Ground state of 28 particles with the Riesz repulsion 1/r² in a hard-walled disc

28 identical classical particles are confined to the disc ρ ≤ 1 in 2 dimensions. Each of the 378 pairs adds v = 1/r², with r the straight-line distance. Enclose the lowest energy E₀ over all configurations.

Bounds are rounded outwards (lower ones down, upper ones up). Gaps come from the printed bounds.

The tangent in r² at r = 1.44 gives v ≥ 0.9645 − 0.23257r² (rounded outwards). All points lie in a ball of squared radius 1, so Σ_pairs r² ≤ 784, and E₀ ≥ 182. A regular 28-gon at ρ = 1 has the distances 0.224, 0.445, 0.661, 0.868, 1.064, 1.247, 1.414, 1.564, 1.693, 1.802, 1.888, 1.95, 1.987, 2. Unrounded, they give v = 19.94, 5.049, 2.292, 1.328, 0.8832, 0.6431, 0.5000, 0.4090, 0.3487, 0.3080, 0.2806, 0.2630, 0.2532, 0.2500, so E₀ ≤ 914.

The best of 600 numerical descents (no symmetry), with its particles grouped by ρ, and with distances and energies from the unrounded positions:
particles | ρ | azimuths φ (°) | nearest r | Σv within
1 | 0 | – | 0.551 | 0
8 | 0.551 | 11 56 101 146 191 236 281 326 | 0.422 | 69.06
19 | 1 | 0 19 38 57 76 95 114 133 152 171 190 208 227 246 265 284 303 322 341 | 0.328 | 285.01
Pairs between rows add 26.31 (1 with 2), 19.00 (1 with 3), 218.40 (2 with 3). The total, verified and rounded up, gives E₀ ≤ 617.78.

Let K(x, x′) = Σ_m K_m(ρ, ρ′) cos m(φ − φ′). If each K_m is a positive semidefinite form in a few functions of ρ, then Σ_ij K, with i = j included, is a sum of squares. Subtracting it and sharing the one-body terms among the pairs gives E₀ ≥ 378 min [v − 2K(x, x′) + W(x) + W(x′)] with W = −K(x, x)/27. With functions adapted to the trial configuration above, a semidefinite program picks K at sampled positions, and the minimum is then bounded rigorously on small cells that cover all positions. Its dual, the relaxed optimum, is a pair distribution that no configuration need have. The table gives its (uncertified) particle count and mean ρ in zones cut midway between the rows above. Gaps are relative to 28a|v′(a)| = 517, with a = 0.329 the median nearest distance.
functions for m = 0, 1, … | relaxed optimum | lower bound | gap | seconds
4 2 2 1 1 | 1.02 at 0.02, 0.1 at 0.5, 26.88 at 1 | 402 | 42% | 4.9
5 3 3 2 2 1 1 1 | 0.28 at 0.15, 4.98 at 0.46, 22.74 at 1 | 527.5 | 17% | 5.6
6 5 4 4 3 3 2 2 2 1 1 1 1 | 1.05 at 0.04, 7.32 at 0.54, 19.63 at 1 | 604.7 | 2.5% | 6.8
8 7 6 6 5 5 4 4 4 3 3 3 2 2 1 1 1 1 1 | 1.26 at 0.08, 7.98 at 0.56, 18.76 at 1 | 617.15 | 0.12% | 13
11 9 9 8 8 7 7 6 6 6 5 5 4 4 4 3 3 3 2 2 2 1 1 1 1 1 | 1.24 at 0.08, 7.99 at 0.56, 18.77 at 1 | 617.25 | 0.10% | 23

A harmonic costs nothing on a thin ring where its own sum vanishes. On the trial's largest row, the unrounded angles give Σ_ij cos m(φ − φ′) = 0, 0, 7×10⁻⁶, 0, 9×10⁻⁸, 0, 0, 0.004, 0, 0, 0.01, 0, 2×10⁻⁹, 5×10⁻⁷ for m = 1 to 14. Most of the best kernel's gap of 0.53 is lost in passing from sampled positions to whole cells.

The number n of particles with ρ < 0.28125 is 1 in the trial and 1.24 in the best kernel's relaxed optimum. Once n is fixed, pairs with two, one or no particles there can have separate minima. For n = 1 a new kernel gives 27 × 1.60066 + 351 × 1.63561 ≥ 617.31. One more kernel is made for n = 0 and one for n = 2 to 28 together (98 s in all), and each n takes the best bound from any kernel, the earlier ones included:
n | E, at least
0 | 620.18
1 | 617.31
2 | 617.70
3 | 618.75
4 to 28 | 619.77
Bounds above 617.78 rule out all but n = 1 and 2 for a ground state. In all, 617.31 ≤ E₀ ≤ 617.78, a gap of 0.091% against the tangent's 84%.